A moment bootstrap for the Kondo–Heisenberg model on the Lieb lattice at n = 8/9

Spin-½ electrons move on an infinite two-dimensional lattice with sites A, B and C in each cell. Each site i also has a localized spin ½, labelled i′. Each cell's bonds, with the far end's cell offset in brackets, are A–B, A–C, B–A(1,0), C–A(0,1). Coordination numbers are 4 for A, and 2 for B and C.

  H = Σ_bonds [−t T_ij + J′ S_i′·S_j′] + Σ_sites J_K S_i·S_i′,

with T_ij = Σ_σ (c†_iσ c_jσ + h.c.), n_i = n_i↑ + n_i↓ and S_i the spin at i. Here t = 1, J′ = 1 and J_K = 1. There are n = 8/9 electrons per site, or 8/3 per cell, and e is the ground-state energy per site. Which families of operators raise the lower bound on e most?

Bounds on e are rounded outwards (lower ones down, upper ones up). Gaps and percentages come from the rounded bounds.

For any operators O_a, the matrix ⟨O_a† O_b⟩ is positive semidefinite. The expectation values (moments) of a ground state averaged over the symmetries of H obey this. So the least energy of all symmetric moments that do, and that have the given density, is a lower bound, which a sum of squares certifies. Sites are named by position, so B10 is site B of cell (1,0). The equations of motion
  [c↑(A11), H] = −[c↑(B01) + c↑(C10) + c↑(B11) + c↑(C11)] + 0.5(S(A11′)·σ c(A11))↑,
  [c↑(B00), H] = −[c↑(A00) + c↑(A10)] + 0.5(S(B00′)·σ c(B00))↑
suggest which O to try, with σ the Pauli matrices.

Positive density matrices on single bonds, kept throughout, give e ≥ −3.5369. At that optimum the amplitudes g = ⟨c†_i↑ c_j↑⟩ around the unprimed orbital of site A have Σg² = 4 × 0.46813² ≈ 0.877, above Pauli's limit ⟨n↑⟩(1 − ⟨n↑⟩) = 0.663 × 0.337 ≈ 0.223. Operators are taken from windows: those of radius 0 to 2, counted in bonds, around the sites A00 B00 hold 2, 6 and 12 sites. Taking as O every c_i and c†_i in the largest window gives −2.4503. That optimum has Σg² = 4 × 0.244² ≈ 0.238. The orbital is empty, spin up, spin down or doubly occupied with probabilities 0.100, 0.406, 0.406 and 0.088, for which Cauchy–Schwarz allows 0.406(√0.100 + √0.088)² ≈ 0.153, so no state has these moments. Adding b_iσ = (2n_i,−σ − 1)c_iσ and S_i′ c_i gives −2.3634. With windows of radius 0, 1 and 2 this bound is −3.5369, −2.3951 and −2.3634.

Upper bounds come from trial states. Uncorrelated sites, filled at random so as to minimize just the on-site terms, have energy −2/3. A Fermi sea among frozen local spins (a net spin of 0.06 per site) gives e ≤ −1.6791. Separate strips holding 7/8 of the bonds, in matrix-product states of bond dimension 120, give e ≤ −1.7404. A gap is the distance from a lower bound to −1.7404, relative to the energy −2/3 + 1.7404 ≈ 1.0737 gained over the uncorrelated sites.

Each round now tries every remaining family and keeps the best. One-site operators fill the window of radius 2, and the others that of radius 1, which has 5 bonds. Here a pair i, j is a bond; a triple i, j, k is any three connected sites; ñ_i = n_i − 1. Adjoints and all spin components are included, and an index may be primed. A ground state also has ⟨[H, O]⟩ = 0, which is tried for number-conserving O of low degree whose equation needs no new moments. Trials above a size limit were skipped. Each entry is the rise of the rounded lower bound, in percent of the distance 0.6230 from −2.3634 to the upper bound, and 0 stands for anything under 0.05.
family | new moments at first | round 1 | round 2 | round 3 | round 4
{n_i, n_i², S_i S_i′, S_i, c†_i c_j} | 279 | 0.6 | 7.3 | kept | kept
{c_i c_i, c_i c_j} | 38 | 0 | 0 | 0.1 | 0.1
ñ_i c_j | 104 | 0.1 | 0.1 | 0.2 | 0.2
S_i c_j | 330 | 10.0 | 3.2 | 2.9 | kept
c†_i c_j c_j | 104 | 0.1 | 0 | 0 | 0.1
S_i S_j | 135 | 46.8 | kept | kept | kept
c†_i c_j c_k | 550 | 0 | 0 | 0.2 | not tried
ñ_i ñ_j c_k | 380 | 0 | 0 | 0 | not tried
c_i c_j c_k | 67 | 0 | 0 | 0 | 0
⟨[H, O]⟩ = 0 | 0 | 0 | 0 | 0.2 | 0.9
Once S_i S_j is in, the gain from {n_i, n_i², S_i S_i′, S_i, c†_i c_j} grows from 0.6% to 7.3%. Once S_i c_j is in, the gain from ⟨[H, O]⟩ = 0 grows from 0.2% to 0.9%. Most of what S_i c_j offered in round 1 is also supplied by S_i S_j.

In the ladder each row adds to those above it. The last columns are some uncertified means at one optimum. Sums and limits use their unrounded values.
added | moments | largest matrix | seconds for this solve alone | lower bound | gap | S_i·S_i′ on A | S_i·S_i′ on B and C | T_ij | S_i′·S_j′ | Σg² | its Cauchy–Schwarz limit
bonds only | 55 | 10 | <0.1 | −3.5369 | 167% | −0.048 | −0.048 | 1.873 | −0.744 | 0.877 | 0.223
c_i | 69 | 12 | <0.1 | −2.4503 | 66% | −0.311 | −0.311 | 0.976 | −0.629 | 0.238 | 0.153
{b_i, S_i′ c_i} | 171 | 36 | 0.1 | −2.3634 | 58% | −0.064 | −0.166 | 0.967 | −0.707 | 0.234 | 0.250
S_i S_j | 306 | 36 | 0.2 | −2.0718 | 31% | −0.113 | −0.377 | 0.944 | −0.394 | 0.223 | 0.249
{n_i, n_i², S_i S_i′, S_i, c†_i c_j} | 906 | 67 | 0.9 | −2.0265 | 27% | −0.085 | −0.358 | 0.956 | −0.363 | 0.229 | 0.250
S_i c_j | 1200 | 67 | 2 | −2.0082 | 25% | −0.071 | −0.344 | 0.956 | −0.361 | 0.228 | 0.249
⟨[H, O]⟩ = 0 | 1200 | 67 | 1 | −2.0028 | 24% | −0.060 | −0.324 | 0.961 | −0.365 | 0.231 | 0.250
A spin with four neighbours has Σ_j S_i·S_j ≥ −1.5. In the row 'c_i', the unprimed orbital of site A holds a spin with probability 0.812, which allows −1.218, yet the sum is −1.951. The later rows respect this to 0.01 on that orbital.

From the bound −2.0028 after round 4, leaving out S_i S_j costs 0.2871; c_i costs 0.0633; {b_i, S_i′ c_i} costs 0.0460; {n_i, n_i², S_i S_i′, S_i, c†_i c_j} costs 0.0406; S_i c_j costs 0.0226; ⟨[H, O]⟩ = 0 costs 0.0054.

The gap 0.2624 of the best bound splits among the terms of H by the difference of their uncertified means:
term | coefficient per site | mean in the bound | in the best trial state | part of the gap
S_i·S_i′ on A | 1/3 | −0.0598 | −0.0992 | −0.013
S_i·S_i′ on B and C | 2/3 | −0.3236 | −0.2526 | 0.047
T_ij | −4/3 | 0.9606 | 0.8530 | 0.143
S_i′·S_j′ | 4/3 | −0.3648 | −0.3013 | 0.085

Result: −2.0028 ≤ e ≤ −1.7404, a gap of 24%. The best mean-field energy found, −1.6791, is too high by 0.0613 to 0.3237.